Moment hierarchy for the spin-1 Heisenberg model on the frustrated bilayer triangular lattice, J = (−1, 0.3, 0.8)

Spins 1 sit on the infinite frustrated bilayer triangular lattice. Its 2D cell has two sites (A1, A2), and A1(1,0) is A1 shifted by (1,0) cells. Each cell's 13 bonds form three symmetry classes:
class 1, J₁ = −1: A1–A1(1,0), A1–A1(0,1), A1–A1(1,−1), A2–A2(1,0), A2–A2(0,1), A2–A2(1,−1) (in a layer, making separate nets)
class 2, J₂ = 0.3: A1–A2 (rungs, making dimers)
class 3, J₃ = 0.8: A1–A2(1,0), A1–A2(−1,0), A1–A2(0,1), A1–A2(0,−1), A1–A2(1,−1), A1–A2(−1,1) (diagonals between the layers, making a connected net)
H = Σ J Sᵢ·Sⱼ counts each bond once, with ħ = 1. Bound the ground-state energy per site, e.

Bounds and proved ranges are rounded outwards (lower ends down, upper ends up), and a tiny safety margin can shift even round values. Gaps and percentages come from the printed numbers.

Let c₁, c₂, c₃ be the means of ⟨S·S⟩ over each class. Then e = −3c₁ + 0.15 c₂ + 2.4 c₃. Adding angular momenta shows −c₁ ≥ −1 on a bond, 6c₃ ≥ −7 on a six-arm star (A1, A2(1,0), A2(−1,0), A2(0,1), A2(0,−1), A2(1,−1), A2(−1,1)) and c₂ + 6c₃ ≥ −8 on a seven-arm star (A1, A2, A2(1,0), A2(−1,0), A2(0,1), A2(0,−1), A2(1,−1), A2(−1,1)). Multiplying by 3, 0.25 and 0.15 and summing gives e ≥ −5.9500.

Any state bounds e from above. These repeat a unit along the given cell vectors, perhaps with commuting or disjoint gates on top, so that interval arithmetic can evaluate them on the infinite lattice.
optimized unit | repeated by | e ≤
two unentangled spins | (1,0) (0,1) | −5.55 + 10⁻⁶
two spins with 13 commuting gates exp(−iθSᶻSᶻ), one a bond, in local axes | (1,0) (0,1) | −5.6755
two 10-site clusters | (4,−2) (1,2) | −5.6060
two 10-site clusters joined by six 3-site and one 2-site gate | (5,−5) (1,1) | −5.6375

The matrix ⟨P†Q⟩ over any list of operators is positive semidefinite in every state. A ground state averaged over symmetries keeps its energy, so entries can be equated under translations and 24 point operations, and many vanish or coincide by spin symmetries and time reversal. Optimizing over the remaining entries, or moments, is a semidefinite program, whose dual certificate is verified in interval arithmetic. The list is centred on A1, with 1 included, and reach is the sum of an operator's sites' distances from the centre, in bonds. For example, with A1, A1(1,0), A2 as sites 0 to 2, the matrix's real part, summed over components, includes
P \ Q | S₀ | S₁ | S₂ | iS₀×S₁ | iS₀×S₂
S₀ | 2 | c₁ | c₂ | −c₁ | −c₂
S₁ | c₁ | 2 | c₃ | c₁ | 0
S₂ | c₂ | c₃ | 2 | 0 | c₂
iS₀×S₁ | −c₁ | c₁ | 0 | 4 − c₁ − ⟨(S₀·S₁)²⟩ | 2c₃ − Re⟨(S₀·S₁)(S₀·S₂)⟩
iS₀×S₂ | −c₂ | 0 | c₂ | 2c₃ − Re⟨(S₀·S₁)(S₀·S₂)⟩ | 4 − c₂ − ⟨(S₀·S₂)²⟩

rung | operators added (how many) | moments | e ≥ | relative gap to −5.6755 | uncertified c₁, c₂, c₃ | seconds
1 | Sᵢ to reach 1 (14) | 7 | −11.1001 | 96% | 2.00, −2.00, −2.00 | <0.1
2 | Sᵢ to reach 3 (74) | 31 | −11.1001 | 96% | 2.00, −2.00, −2.00 | <0.1
3 | Sᵢ·Sⱼ on bonds to reach 4 (187) | 253 | −11.1001 | 96% | 2.00, −2.00, −2.00 | 0.3
4 | Sᵢ×Sⱼ on bonds to reach 3 (127) | 488 | −5.7684 | 1.6% | 0.99, −1.07, −1.10 | 1
5 | rank-2 SᵢSⱼ on bonds to reach 3 (127) | 488 | −5.7684 | 1.6% | 0.99, −1.07, −1.10 | 1
6 | products of spins two steps apart to reach 2 (180) | 1105 | −5.7427 | 1.2% | 0.99, −1.07, −1.09 | 4
7 | Sᵢ to reach 6 (254); Sᵢ·Sⱼ on bonds to reach 6 (397); Sᵢ×Sⱼ on bonds to reach 4 (187); rank-2 SᵢSⱼ on bonds to reach 6 (397) | 3070 | −5.7281 | 0.93% | 0.99, −1.07, −1.09 | 55
Rank 2 is the symmetric traceless part of the tensor product, and pairs two steps apart get all three products. The levels of a bond require −c₁ ≥ −1, but rungs 1, 2 and 3 have −2.00, −2.00 and −2.00. Rung 4 has −0.99.

Starting from rung 6's −5.7427, each group of operators is either dropped or extended by one shell, and the extensions' gains were used to choose rung 7:
operators | e ≥ if dropped | next reach (how many) | moments | e ≥ if extended
Sᵢ | −7.4937 | 4 (122) | 1123 | −5.7344
Sᵢ·Sⱼ on bonds | −6.2037 | 5 (307) | 1409 | −5.7427
Sᵢ×Sⱼ on bonds | −6.4174 | 4 (187) | 1418 | −5.7427
rank-2 SᵢSⱼ on bonds | −5.7427 | 4 (187) | 1418 | −5.7427
products of spins two steps apart | −5.7684 | 3 (540) | 1893 | −5.7425
Dropping Sᵢ costs most, 1.751 or 2606% of that rung's gap. Of the extensions that were run, that of Sᵢ gains most, 0.0083 or 12% of that rung's gap.

Rung 7 raises the −5.9500 worked out above to −5.7281, with a separate certificate that isn't printed. So −5.7281 ≤ e ≤ −5.6755, which is 0.1255 to 0.1781 below the unentangled state's −5.55. Quantum Monte Carlo on 968 sites at temperature 1/20 gives an uncertified −5.7082 ± 0.0013, 38% of the way from the lower bound to the upper. Minimizing and maximizing a mean under rung 6 and e ≤ −5.6755 bounds it too.
symmetry-averaged mean | rung 7, uncertified | best trial state | proved range
c₁ | 0.985 | 0.985 | ≥ 0.952
c₂ | −1.068 | −1.049 | −1.222 to −0.907
c₃ | −1.088 | −1.068 | −1.113 to −1.048
S·S on A1–A1(1,1) (2 steps) | 0.972 | not run | ≥ 0.913
S·S on A1–A1(2,0) (2 steps) | 0.965 | not run | ≥ 0.896
S·S on A1–A1(2,1) (3 steps) | 0.961 | not run | ≥ 0.859
S·S on A1–A2(2,1) (3 steps) | −0.966 | not run | not run
S·S on A1–A1(2,2) (4 steps) | 0.957 | not run | not run

At other values of J₃, rung 6 and a state with commuting gates, its repeating unit and angles chosen afresh for each row, give these bounds, beside the rung's uncertified means:
J₃ | e ≥ | e ≤ | relative gap | c₁ | c₂ | c₃ | S·S on A1–A1(1,1)
0.2 | −3.7945 | −3.7718 | 0.60% | 1.00 | −1.10 | −1.07 | 0.99
0.4 | −4.4388 | −4.4009 | 0.86% | 0.99 | −1.09 | −1.08 | 0.99
0.6 | −5.0888 | −5.0363 | 1.0% | 0.99 | −1.08 | −1.09 | 0.98
1 | −6.3992 | −6.3173 | 1.3% | 0.98 | −1.06 | −1.10 | 0.97
1.2 | −7.0576 | −6.9610 | 1.4% | 0.98 | −1.05 | −1.10 | 0.97
1.6 | −8.3787 | −8.2522 | 1.5% | 0.98 | −1.04 | −1.10 | 0.97